Jaynes–Cummings–Hubbard model on the two-leg ladder at filling 1

Each site of the infinite two-leg ladder holds any number of photons a, and one two-level atom with lowering operator σ, so that n = a†a + σ†σ counts excitations. A site has 2 leg bonds and 1 rung bond.
H = −Σ_leg K_ij − 2 Σ_rung K_ij + Σ u_i, with K_ij = a_i†a_j + h.c. and u = −30(a†σ + σ†a).
Bound e, the lowest energy per site at mean density ⟨n⟩ = 1.

Bounds and percentage ranges are rounded outwards (lower ends down, upper ends up). Gaps and other percentages come from the printed numbers.

Anderson's bound writes H as a sum of overlapping cluster Hamiltonians h, each at least its lowest level. A chemical potential handles the density: replacing u by v = u + 18n shifts e by 18. Each h conserves N = Σ n, so small N can be diagonalized (levels at or near the minimum are rounded down, to certified floors). For the tail of large N, h is bounded by a sum of one-site floors, since ±K_ij ≤ n_i + n_j, and a tangent to the lower polariton, −30√n, gives u ≥ −45/2 − 10n.
A leg bond has h = −K₁₂ + ¼(v₁ + v₂). On |σ, σ⟩, |a, σ⟩, |a, a⟩, |aσ, 0⟩, |a², 0⟩ (symmetrized) it is [9, −(15/2)√2, 0, 0, 0; −(15/2)√2, 9, −(15/2)√2, −1, 0; 0, −(15/2)√2, 9, 0, −2; 0, −1, 0, 9, −(15/2)√2; 0, 0, −2, −(15/2)√2, 9]. For N = 0…4 the lowest levels are 0, −3.517, −6.3159, −6.263, −5.672. For whole n the floor is n − 5.625 ≥ n − 5.625 on each end, so h ≥ N − 11.25, which is at least −6.25 from N = 5 on.
A rung bond has 2 times the h of a leg bond.
So e ≥ −18 − 6.3159 + 1/2 × (−12.6318) ≥ −30.632.

Trial states bound e from above. The best Gutzwiller product of one-site states that was found has n = 1. On-site energy −30 and hopping 0 give e ≤ −30.000. Products of clusters of 2 sites, holding all the rung bonds, give −30.164. A pair gas starts from n = 1 everywhere, each site in its lowest state, with energy −30. Exciting a bond to the normalized first-order correction to its two sites costs Δ = 300/17, with matrix element τ = 1.213 and 2.425 on leg and rung bonds. Let ψ be the square root of a distribution that excites disjoint bonds with weight y² each, y = 0.065 and 0.13. As ψ ≥ 0 and no off-diagonal element of H is positive, other hops can be dropped, and a bond that is excited with probability w adds at most w(Δ − 2τ/y). The monomer–dimer recursion gives w ≥ 0.004037 and 0.01635. With 1 and 1/2 bonds per site that adds at most −0.240, so e ≤ −30.240. Matrix-product states of bond dimension 2, 4, 8 and 12 give −30.125, −30.250, −30.263 and −30.263.

In the table, a cluster's bonds first have equal weights within a class, each with its share of its ends. Then each u, n and bond gets its own weight. The chemical potential is optimized for every entry. Sectors up to the listed N (lower for a row's smaller clusters) are certified one by one, on symmetric states, which hold the lowest level by Perron–Frobenius. A star is all the bonds at one site. An asterisk means that the tail's floor is reached, so a higher N could do better. Gaps from the reweighted bounds to −30.263 are relative to T = 0.555, the size of the hopping energy in the matrix-product state.
clusters | sites | N ≤ | states in the largest sector | e ≥ (equal) | e ≥ (reweighted) | gap | seconds
bonds | 2, 2 | 18 | 37 | −30.632 | −30.632 | 66% | 0.2
pairs of adjacent bonds of one class + rung bonds | 3, 2 | 16 | 529 | −30.543 | −30.520 | 46% | 1
stars | 4 | 21 | 12846 | −30.372 | −30.328* | 12% | 7
4-rings | 4 | 10 | 695 | −30.358 | −30.358 | 17% | 0.3

For the stars, leaving the weights of n or of u unoptimized gives −30.359 or −30.372. With all weights free, also making equivalent sites agree on every P(n) up to n = 4 gives −30.321. Thus −30.321 ≤ e ≤ −30.263, and the Gutzwiller bound is too high by 47% to 58% of T.

With the hopping scaled by s, using reweighted 4-rings:
s | e ≥ | Gutzwiller e ≤
1/4 | −30.021 | −30.000
1/2 | −30.085 | −30.000
3/4 | −30.196 | −30.000
5/4 | −30.577 | −30.005
3/2 | −30.856 | −30.157
2 | −31.598 | −30.849
As e is concave in s, the true hopping energy at s = 1 is at least (−30.856 + 30.263)/0.5 = −1.186 and at most (−30.263 + 30.085)/0.5 = −0.356.